Two-electron density-matrix bounds for phosphinine (C₅H₅P), (12e, 12o)

The model geometry is planar C2v, with these bond lengths in Å: C1–C2, C1–C5 1.39; C2–C3, C4–C5 1.38; C3–P, C4–P 1.73; C1–H1 1.08; C2–H2, C5–H5 1.08; C3–H3, C4–H4 1.08. Angles: C5–C1–C2 122°, C3–C2–C1 123°, H2–C2–C1 118°, H3–C3–C2 118°. H is the Coulomb Hamiltonian of 12 electrons in the 12 natural orbitals of a ¹A₁ CASSCF/6-31G solution, with 19 inner orbitals (11 a₁, 1 b₁, 7 b₂) kept full. This finite model is defined by its integrals in double precision, and its lower bounds say nothing about the continuum.

Orbitals (C2v labels; main atomic weights):
1 (a₁): σ(C1–H1); H1 1s 44%, C1 2p 41%
2 (a₁): σ(C–P); P 3p 53%, C3/C4 2p 33%
3 (b₂): σ(C–P); C3/C4 2p 45%, P 3p 37%
4 (b₁): π(C–C, C–P); C2/C5 2p 37%, C3/C4 2p 31%, C1 2p 19%
5 (a₂): π(C2–C3, C4–C5); C3/C4 2p 52%, C2/C5 2p 48%
6 (b₁): π(C–C, C–P); P 3p 39%, C1 2p 30%, C3/C4 2p 17%
7 (b₁): π*(C–C, C–P); P 3p 37%, C1 2p 30%, C3/C4 2p 22%
8 (a₂): π*(C2–C3, C4–C5); C2/C5 2p 52%, C3/C4 2p 48%
9 (b₁): π*(C–C, C–P); C2/C5 2p 39%, C3/C4 2p 29%, C1 2p 20%
10 (b₂): σ*(C–P); P 3p 57%, C3/C4 2p 23%
11 (a₁): σ*(C–P); P 3p 32%, C3/C4 2p 27%, P 3s 19%
12 (a₁): σ*(C1–H1); H1 1s 54%, C1 2p 26%

The determinant Φ with occupations |222222000000⟩ lies at −532.8445 hartree. E is H's lowest singlet eigenvalue, in millihartree (mEh) from there, and −E will be called the correlation energy. How closely does each positivity condition bound E, and what does it forbid?

Energy bounds are rounded outwards (lower ones down, upper ones up). The gaps and percentages that follow come from the printed numbers, and are rounded down where marked ≥.

⟨H⟩ is linear in the one- and two-electron density matrices (the moments), so its minimum under conditions that every state obeys is a lower bound, here certified in interval arithmetic. The minimizing moments are called the optimum. With annihilators a, occupations n = a†a and their total N, ⟨B†B⟩ ≥ 0 for any linear combination B of monomials aa (D), a†a† (Q) or a†a (G). For aaa (T1) or a†aa (T2), the three-electron terms cancel in ⟨B†B + BB†⟩ ≥ 0. The moments are spin-invariant, and obey the sum rules ⟨X(N − 12)⟩ = ⟨XS_z⟩ = 0 for X = 1 or a†a. So the 12 electrons form 21 singlet and 45 triplet pairs, as do the 12 holes. The 1,446 distinct moments fill blocks of these sizes.
operators | A₁ | A₂ | B₁ | B₂
D, Q, spin 0 | 26 | 16 | 20 | 16
D, Q, spin 1 | 14 | 16 | 20 | 16
G, spin 0 | 40 | 32 | 40 | 32
G, spin 1 | 40 | 32 | 40 | 32
T1, spin 1/2 | 148 | 138 | 148 | 138
T1, spin 3/2 | 52 | 58 | 52 | 58
T2, spin 1/2 | 448 | 416 | 448 | 416
T2, spin 3/2 | 200 | 196 | 200 | 196

H couples Φ by V = 98 mEh to a function with occupations |222211110000⟩ that lies Δ = 628 above it, so those two alone reach about Δ/2 − √(V² + Δ²/4) = −15. Full CI (57,008 ¹A₁ functions) gives a state Ψ with the leading weights |222222000000⟩ 0.848, |222211110000⟩ 0.027, |222220200000⟩ 0.022, |222202020000⟩ 0.019, |222112011000⟩ 0.013, |222121101000⟩ 0.011 and occupations 1.981, 1.978, 1.971, 1.954, 1.900, 1.893, 0.110, 0.100, 0.043, 0.025, 0.025, 0.019. Ψ proves E ≤ −146.674 and is numerically exact, so a lower bound's gap to that is its own slack. Among cheaper upper bounds, CISD (193 functions) gives −131.0, CISDT (1,523 functions) gives −133.0 and CISDTQ (7,174 functions) gives −145.89.

In the ladder, Pauli caps each spin orbital at one electron. An eigenvalue is the least value of a condition's mean square over B with coefficients of norm 1, and the last column has those below −10⁻⁵ of the next two conditions, at each optimum.
conditions | E ≥ | gap | gap over −E | seconds | eigenvalues
D | −9174 | 9027.326 | 6155% | 1.7 | Q −5.0, G −30
D+Pauli | −6344 | 6197.326 | 4225% | 1.6 | Q −1.0, G −9.7
DQ | −3703 | 3556.326 | 2425% | 1.5 | G −5.0, T1 −0.50
DG | −180.4 | 33.726 | 23% | 2.3 | Q −0.052, T1 −0.053
DQG | −174.7 | 28.026 | 19% | 2.5 | T1 −0.017, T2 −0.025
DQG+T1 | −156.83 | 10.156 | 6.9% | 8.2 | T2 −0.0066
DQG+T2 | −148.229 | 1.555 | 1.1% | 77 | –
DQG+T1+T2 | −148.229 | 1.555 | 1.1% | 108 | –

D alone lets orbital 3 [σ(C–P)] hold 5.99 electrons, and Pauli closes 31% of the D gap.

The D+Pauli optimum violates Q, for example on orbital 2 [σ(C–P)]. For B = a†₂↑a†₂↓, B†B = (1−n₂↑)(1−n₂↓) = 1 − n₂↑ − n₂↓ + n₂↑n₂↓ has the mean 0.003 in Ψ, but −0.991 in that optimum. In all, Q closes 43% of the D+Pauli gap. Imposing this inequality alone gives E ≥ −6227, or 4.4% of the gain from Q.

The DQ optimum violates G, for example on orbitals 1 [σ(C1–H1)], 2 [σ(C–P)], 11 [σ*(C–P)] and 12 [σ*(C1–H1)]. Take B₁ = a†₁₂↑a₁₁↓ and B₂ = a†₁↑a₂↓.
rounded mean of | Ψ | DQ
B₁†B₁ = n₁₁↓(1−n₁₂↑) = n₁₁↓ − n₁₁↓n₁₂↑ | 0.013 | −0.183
B₂†B₂ = (1−n₁↑)n₂↓ = n₂↓ − n₁↑n₂↓ | 0.010 | −0.289
B₁†B₂ = a†₁₁↓a₁₂↑a†₁↑a₂↓ = a†₁↑a†₁₁↓a₁₂↑a₂↓ | 0.000 | −0.741
The last column's −0.289 for B₂ is already impossible, and the cross term makes it worse. For B = B₁ + B₂, ⟨B†B⟩ = −0.183 − 0.289 − 2×0.741 = −1.954, against 0.023 in Ψ. In all, G closes 99.2% of the DQ gap. Imposing this 2×2 block alone gives E ≥ −3674, or 0.8% of the gain from G. All of G on these 4 orbitals gives E ≥ −3597, or 3.0% of that gain.

The DG optimum violates Q, for example on orbitals 3 [σ(C–P)], 5 [π(C2–C3, C4–C5)] and 8 [π*(C2–C3, C4–C5)]. Take B₁ = a†₈↑a†₈↓, B₂ = a†₅↑a†₅↓ and B₃ = a†₃↑a†₃↓.
rounded mean of | Ψ | DG
B₁†B₁ = (1−n₈↑)(1−n₈↓) = 1 − n₈↑ − n₈↓ + n₈↑n₈↓ | 0.925 | 0.929
B₂†B₂ = (1−n₅↑)(1−n₅↓) = 1 − n₅↑ − n₅↓ + n₅↑n₅↓ | 0.025 | 0.027
B₃†B₃ = (1−n₃↑)(1−n₃↓) = 1 − n₃↑ − n₃↓ + n₃↑n₃↓ | 0.005 | 0.006
B₁†B₂ = a₈↓a₈↑a†₅↑a†₅↓ = a†₅↑a†₅↓a₈↓a₈↑ | −0.140 | −0.156
B₁†B₃ = a₈↓a₈↑a†₃↑a†₃↓ = a†₃↑a†₃↓a₈↓a₈↑ | −0.010 | −0.075
B₂†B₃ = a₅↓a₅↑a†₃↑a†₃↓ = a†₃↑a†₃↓a₅↓a₅↑ | 0.002 | −0.004
For B = B₁ + 3B₂ + 3B₃, the last column gives ⟨B†B⟩ = 0.929 + 9×0.027 + 9×0.006 − 6×0.156 − 6×0.075 − 18×0.004 = −0.232, against 0.331 in Ψ. In all, Q closes 17% of the DG gap. Imposing this 3×3 block alone gains next to nothing. All of Q on these 3 orbitals gains next to nothing.

The DQG optimum violates T1, for example on orbitals 1 [σ(C1–H1)], 3 [σ(C–P)] and 10 [σ*(C–P)]. Take B₁ = a₃↓a₃↑a₁↑ and B₂ = a₁₀↓a₁₀↑a₁↑ (braces are anticommutators).
rounded mean of | Ψ | DQG
{B₁†, B₁} = n₁↑n₃↑n₃↓ + (1−n₁↑)(1−n₃↑)(1−n₃↓) = 1 − n₁↑ − n₃↑ − n₃↓ + n₁↑n₃↑ + n₁↑n₃↓ + n₃↑n₃↓ | 0.967 | 0.981
{B₂†, B₂} = n₁↑n₁₀↑n₁₀↓ + (1−n₁↑)(1−n₁₀↑)(1−n₁₀↓) | 0.014 | 0.003
{B₁†, B₂} = [n₁↑ + (1−n₁↑)]a†₃↑a†₃↓a₁₀↓a₁₀↑ = a†₃↑a†₃↓a₁₀↓a₁₀↑ | −0.056 | −0.080
In the last column the cross term's size exceeds the Cauchy–Schwarz limit √(0.981×0.003) = 0.054. For B = B₁ + 9B₂, ⟨B†B + BB†⟩ = 0.981 + 81×0.003 − 18×0.080 = −0.216, against 1.093 in Ψ. In all, T1 closes 64% of the DQG gap. Imposing this 2×2 block alone gains next to nothing. All of T1 on these 3 orbitals gains next to nothing.

The DQG optimum violates T2, for example on orbitals 4 [π(C–C, C–P)], 5 [π(C2–C3, C4–C5)] and 7 [π*(C–C, C–P)]. Take B₁ = a†₄↓a₇↑a₅↑ and B₂ = a†₅↓a₇↑a₄↑.
rounded mean of | Ψ | DQG
{B₁†, B₁} = (1−n₄↓)n₅↑n₇↑ + n₄↓(1−n₅↑)(1−n₇↑) = n₄↓ − n₄↓n₅↑ − n₄↓n₇↑ + n₅↑n₇↑ | 0.027 | 0.024
{B₂†, B₂} = n₄↑(1−n₅↓)n₇↑ + (1−n₄↑)n₅↓(1−n₇↑) | 0.010 | −0.001
{B₁†, B₂} = −[n₇↑ + (1−n₇↑)]a†₅↑a†₅↓a₄↓a₄↑ = −a†₅↑a†₅↓a₄↓a₄↑ | −0.009 | −0.014
The last column's −0.001 for B₂ is already impossible, and the cross term makes it worse. For B = B₁ + 2B₂, ⟨B†B + BB†⟩ = 0.024 − 4×0.001 − 4×0.014 = −0.036, against 0.031 in Ψ. In all, T2 closes 94% of the DQG gap. Imposing this 2×2 block alone gives E ≥ −174.5, or 0.8% of the gain from T2. All of T2 on these 3 orbitals gives E ≥ −174.4, or 1.1% of that gain.

The DQG+T1 optimum violates T2, for example on orbitals 1 [σ(C1–H1)], 11 [σ*(C–P)] and 12 [σ*(C1–H1)]. For B = a†₁₁↑a₁₂↑a₁↑, {B†, B} = n₁↑(1−n₁₁↑)n₁₂↑ + (1−n₁↑)n₁₁↑(1−n₁₂↑) = n₁₁↑ − n₁↑n₁₁↑ + n₁↑n₁₂↑ − n₁₁↑n₁₂↑ has the mean 0.0004 in Ψ, but −0.0010 in that optimum. In all, T2 closes 85% of the DQG+T1 gap. Imposing this inequality alone gains next to nothing. All of T2 on these 3 orbitals gains next to nothing.

The optima's moments, here and above, are uncertified. In this selection, n with no arrow counts both spins, and S is an orbital's spin.
rounded mean of | Ψ | DQG+T1+T2 | DQG+T1 | DQG | DQ
n₁ | 1.981 | 1.980 | 1.978 | 1.978 | 1.000
n₂ | 1.978 | 1.977 | 1.975 | 1.970 | 1.000
n₃ | 1.971 | 1.970 | 1.963 | 1.965 | 1.000
n₄ | 1.954 | 1.953 | 1.954 | 1.944 | 1.000
n₅ | 1.900 | 1.896 | 1.891 | 1.887 | 1.000
n₆ | 1.893 | 1.890 | 1.887 | 1.878 | 1.000
n₇ | 0.110 | 0.114 | 0.123 | 0.125 | 1.000
n₈ | 0.100 | 0.104 | 0.112 | 0.112 | 1.000
n₉ | 0.043 | 0.044 | 0.042 | 0.054 | 1.000
n₁₀ | 0.025 | 0.026 | 0.028 | 0.034 | 1.000
n₁₁ | 0.025 | 0.026 | 0.028 | 0.031 | 1.000
n₁₂ | 0.019 | 0.019 | 0.020 | 0.022 | 1.000
a†₇↑a†₇↓a₆↓a₆↑ | −0.149 | −0.149 | −0.152 | −0.156 | 0.024
a†₈↑a†₈↓a₅↓a₅↑ | −0.140 | −0.141 | −0.146 | −0.148 | 0.426
a†₁₂↑a†₁₂↓a₁↓a₁↑ | −0.090 | −0.090 | −0.091 | −0.093 | 0.000
S₅·S₇ | −0.023 | −0.023 | −0.026 | −0.028 | 0.200
S₆·S₈ | −0.023 | −0.023 | −0.026 | −0.028 | 0.173

So −148.229 ≤ E ≤ −146.674. CISD provably holds at least 131.0/174.7 ≥ 74.9% of the correlation energy by DQG, and 131.0/148.229 ≥ 88.3% by DQG+T1+T2.